Bazley against Temple for (K⁻, π⁻, ¹⁶O)

With rounded mass ratios and Coulomb forces alone, (K⁻, π⁻, ¹⁶O) has masses 7/2, 1 and 107 and charges −1, −1 and 8. In the 3D continuum (ħ = 1),
H = p₁²/7 + p₂²/2 + p₃²/214 + 1/r₁₂ − 8/r₁₃ − 8/r₂₃.
E is the bottom of the spectrum at zero total momentum.

Final and intermediate bounds are rounded outwards (lower ones down, upper ones up), with the masses around a fixed centre rounded up. Gaps come from the printed bounds.

1. Bazley's projection. Since p₃² = (p₁ + p₂)² = 2p₁²/3 − 2p₂² + 3((1/3)p₁ + p₂)², the kinetic energy is at least that of masses 3.43 and 1.02 around a fixed centre. Without 1/r₁₂ the ground state is exp(−27.44r₁₃ − 8.16r₂₃), at −109.76 − 32.64 = −142.4, and the next level is 24.48 higher. That alone gives E ≥ −142.4. The bare ground state has ⟨r₁₂⟩ = 3/54.88 + 3/16.32 − (3·27.44² + 7·27.44·8.16 + 3·8.16²)/(2·35.6³) ≤ 0.1939, so by Cauchy–Schwarz 1/r₁₂ is at least 1/0.1939 times its projector. That lifts this one state and leaves the next level where it is.
E ≥ −142.4 + min(1/0.1939, 24.48) ≥ −137.243. It also shows that H's second level is at least −117.92.

2. Unscreened exponents. For ψ = exp(−27.1r₁₃ − 7.93r₂₃),
Hψ/ψ = −262306993/1872500 − 29/(7490r₁₃) + 11/(2675r₂₃) + 1/r₁₂ − (214903/107000)·cos θ, with θ the angle at 3.
1/r₁₃ has mean and standard deviation 27.1, and 1/r₂₃ has 7.93; cos θ has mean 0 and variance 1/3. These are independent. Particle 2's cloud has the potential 1/r − (7.93 + 1/r)e^(−15.86r), and ⟨1/r₁₂²⟩ = ∫k dk/((1 + k²/2937.64)(1 + k²/251.5396))².
⟨1/r₁₂⟩ = 27.1·7.93·(27.1² + 3·27.1·7.93 + 7.93²)/35.03³ ≈ 7.2092237
⟨1/r₁₂²⟩ = 2·214.903²·797.2949/671.5251² − 8·214.903⁴·ln(27.1/7.93)/671.5251³ ≈ 94.064628, so Var(1/r₁₂) ≈ 42.092
⟨1/(r₁₂r₁₃)⟩ = 27.1²·7.93·42.96/35.03² ≈ 203.88993, so their covariance is about 8.5200
⟨1/(r₁₂r₂₃)⟩ = 7.93²·27.1·62.13/35.03² ≈ 86.285286, so their covariance is about 29.116
⟨cos θ/r₁₂⟩ = 214.903²/35.03³ ≈ 1.0744
H's mean is −262306993/1872500 − (29/7490)·27.1 + (11/2675)·7.93 + 7.2092237, between −132.947 and −132.946, so E ≤ −132.946. Its variance, about ((29/7490)·27.1)² + ((11/2675)·7.93)² + (214903/107000)²/3 + 42.092 − (29/3745)·8.5200 + (22/2675)·29.116 − (214903/53500)·1.0744, is at most 39.31.
Temple's inequality, mean − variance/(second level − mean), gives E ≥ −132.947 − 39.31/(132.946 − 117.92) ≥ −135.564.

3. Screened exponents. For ψ = exp(−27r₁₃ − 7r₂₃),
Hψ/ψ = −198153/1498 − 25/(749r₁₃) − 100/(107r₂₃) + 1/r₁₂ − (189/107)·cos θ.
1/r₁₃ has mean and standard deviation 27, and 1/r₂₃ has 7.
⟨1/r₁₂⟩ = 27·7·(27² + 3·27·7 + 7²)/34³ ≈ 6.467662
⟨1/r₁₂²⟩ = 2·189²·778/680² − 8·189⁴·ln(27/7)/680³ ≈ 76.37815, so Var(1/r₁₂) ≈ 34.547
⟨1/(r₁₂r₁₃)⟩ = 27²·7·41/34² ≈ 180.9888, so their covariance is about 6.3619
⟨1/(r₁₂r₂₃)⟩ = 7²·27·61/34² ≈ 69.81228, so their covariance is about 24.539
⟨cos θ/r₁₂⟩ = 189²/34³ ≈ 0.90884
H's mean is −198153/1498 − (25/749)·27 − (100/107)·7 + 6.467662, between −133.254 and −133.253, so E ≤ −133.253. Its variance, about ((25/749)·27)² + ((100/107)·7)² + (189/107)²/3 + 34.547 − (50/749)·6.3619 − (200/107)·24.539 − (378/107)·0.90884, is at most 29.70.
Temple's inequality gives E ≥ −133.254 − 29.70/(133.253 − 117.92) ≥ −135.191.

4. Retuned exponents, aimed at Temple's bound. For ψ = exp(−27.1r₁₃ − 7.4r₂₃),
Hψ/ψ = −20370317/149800 − 29/(7490r₁₃) − 284/(535r₂₃) + 1/r₁₂ − (10027/5350)·cos θ.
1/r₁₃ has mean and standard deviation 27.1, and 1/r₂₃ has 7.4.
⟨1/r₁₂⟩ = 27.1·7.4·(27.1² + 3·27.1·7.4 + 7.4²)/34.5³ ≈ 6.792119
⟨1/r₁₂²⟩ = 2·200.54²·789.17/679.65² − 8·200.54⁴·ln(27.1/7.4)/679.65³ ≈ 83.91714, so Var(1/r₁₂) ≈ 37.784
⟨1/(r₁₂r₁₃)⟩ = 27.1²·7.4·41.9/34.5² ≈ 191.3137, so their covariance is about 7.2473
⟨1/(r₁₂r₂₃)⟩ = 7.4²·27.1·61.6/34.5² ≈ 76.80248, so their covariance is about 26.541
⟨cos θ/r₁₂⟩ = 200.54²/34.5³ ≈ 0.97937
H's mean is −20370317/149800 − (29/7490)·27.1 − (284/535)·7.4 + 6.792119, between −133.225 and −133.224, so E ≤ −133.224. Its variance, about ((29/7490)·27.1)² + ((284/535)·7.4)² + (10027/5350)²/3 + 37.784 − (29/3745)·7.2473 − (568/535)·26.541 − (10027/2675)·0.97937, is at most 22.50.
Temple's inequality gives E ≥ −133.225 − 22.50/(133.224 − 117.92) ≥ −134.696.

Result: −134.696 ≤ E ≤ −133.253. Relative to the trial state's total binding, 133.253, the gaps are 6.9% (no repulsion), 3.0% (Bazley), 1.7% (Temple, unscreened exponents), 1.5% (Temple, screened exponents) and 1.1% (Temple, retuned exponents). A large basis gives −133.285 (uncertified), 1.411 above the lower bound and 0.032 below the upper. By Eckart's inequality, the ground state's weight in exp(−27r₁₃ − 7r₂₃) is at least (133.253 − 117.92)/(134.696 − 117.92) ≥ 0.913.